A moment hierarchy for spins 3/2 on a 24-site fragment of the square lattice

All 24 sites have spin s = 3/2. H = Σ J Sᵢ·Sⱼ over 36 bonds:
J = 1 on the path 7–8–…–12, the path 13–14–…–18, 1–2, 1–4, 2–5, 3–4, 3–8, 4–5, 4–9, 5–6, 5–10, 6–11, 7–13, 8–14, 9–15, 10–16, 11–17, 12–18, 14–19, 15–20, 16–21, 17–22, 19–20, 20–21, 20–23, 21–22, 21–24, 23–24
It has 2.8×10¹⁴ states and 8 site symmetries. Enclose its ground-state energy E₀.

Bounds are rounded outwards (lower ones down, upper ones up). Gaps and percentages come from the printed bounds.

Luttinger–Tisza. As a matrix, J + diag(μ) ⪰ 0 for μ = 2 on {1,2,3,6,7,12,13,18,19,22,23,24} and 4 on {4,5,8,9,10,11,14,15,16,17,20,21}. Then H + ½Σ μSᵢ² is a sum of squares, and E₀ ≥ −½Σ μ s(s+1) = −½(12×2×3.75 + 12×4×3.75) ≥ −135.000. With s² instead, unentangled states have ⟨H⟩ ≥ −81.000.

Or split H into solvable pieces and their symmetry images, and add up the minima. S(A) sums the spins on the sites A:
  0.5 S₄·S(1,3,5,9) ≥ −0.5×(3/2)×(6 + 1) = −5.25 [8 images]
  0.5 S₉·S(4,8,10,15) ≥ −0.5×(3/2)×(6 + 1) = −5.25; likewise S₁₀·S(5,9,11,16), S₁₅·S(9,14,16,20) and S₁₆·S(10,15,17,21)
  0.5 S₁·S(2,4) ≥ −0.5×(3/2)×(3 + 1) = −3 [8 images]
  0.5 S₃·S(4,8) ≥ −0.5×(3/2)×(3 + 1) = −3; likewise S₆·S(5,11), S₁₉·S(14,20) and S₂₂·S(17,21)
Pairs in several pieces get their full J: 2×0.5 = 1 on 1–2, 1–4, 3–4, 4–5, 4–9, 9–10 (and pairs equivalent by symmetry). So E₀ ≥ −8×5.25 − 4×5.25 − 8×3 − 4×3 = −99. Luttinger–Tisza's optimum would make 0.5 S₄·S(1,3,5,9) ≈ −7.5, below its minimum.

Matrix-product states of spin 0 keeping 10, 30, 100 and 300 multiplets (30 s) certify E₀ ≤ −92.329, −93.173, −93.340 and −93.350. From below, minimize ⟨H⟩ over moments that obey ⟨O†O⟩ ≥ 0 for O in a growing span of operators, and two commutator conditions that any ground state meets. Quadratics are Sᵢ·Sⱼ, Sᵢ×Sⱼ and the symmetric traceless tensors SᵢᵃSⱼᵇ (also with i = j). Gaps are relative to the best trial energy, −93.350:
  the identity and the 24 spins, which is Luttinger–Tisza with the best μ (43 moments, <0.1 s): E₀ ≥ −135.000, gap 45%
  + quadratics on the 36 bonds (432 moments, 0.2 s): E₀ ≥ −95.005, gap 1.8%
  + quadratics on 94 pairs within distance 2 (1667 moments, 2 s): E₀ ≥ −93.912, gap 0.60%
  + ⟨[H, Sᵢ·Sⱼ×Sₖ]⟩ = 0 on connected sites (1667 moments, 3 s): E₀ ≥ −93.911, gap 0.60%
  + ⟨[O†, [H, O]]⟩ ≥ 0 on bonds (1667 moments, 3 s): no gain at this precision
So −3.9130 ≤ E₀/24 ≤ −3.8895. Entanglement gains at least −81 + 93.35 = 12.35, and the enclosure's width, 0.561, is 4.5% of that.

The quadratics gain 41.088 in reaching −93.912. That bound falls to −97.614 (9% of the gain lost) without Sᵢ·Sⱼ, falls to −117.324 (57% of the gain lost) without Sᵢ×Sⱼ and barely changes without the tensors.

Uncertified mean ⟨Sᵢ·Sⱼ⟩ in the last relaxation (trial state in brackets), for 64 of the 276 pairs:
  distance 1: −3.07 (−3.04) on 4 pairs like 1–2, −2.58 (−2.58) on 8 pairs like 1–4, −2.70 (−2.66) on 8 pairs like 3–4, −2.40 (−2.41) on 4 pairs like 4–5, −2.45 (−2.44) on 8 pairs like 4–9, −2.55 (−2.51) on 4 pairs like 9–10
  distance 2: 2.02 (2.02) on 8 pairs like 1–3
  distance 3: −2.05 (−2.07) on 8 pairs like 1–6
  distance 4: 1.69 (1.69) on 4 pairs like 1–7
  distance 5: −1.70 (−1.70) on 8 pairs like 1–12
The pieces' gap of 6.1% arises as the trial state's unrounded correlations give 0.5 S₄·S(1,3,5,9) ≈ −5.05 against −5.25, 0.5 S₉·S(4,8,10,15) ≈ −4.95 against −5.25, 0.5 S₁·S(2,4) ≈ −2.81 against −3 and 0.5 S₃·S(4,8) ≈ −2.66 against −3.

With ⟨H⟩ at most the trial energy, quadratics and commutators certify that in any ground state ⟨Sᵢ·Sⱼ⟩, averaged over the 4 pairs like 4–5, is in [−2.57, −2.18], out of [−3.75, 2.25]. Likewise S(S+1) ≤ 9.9, so the total spin is at most 2. As no loop is frustrated, Lieb–Mattis does better, and gives exactly 0.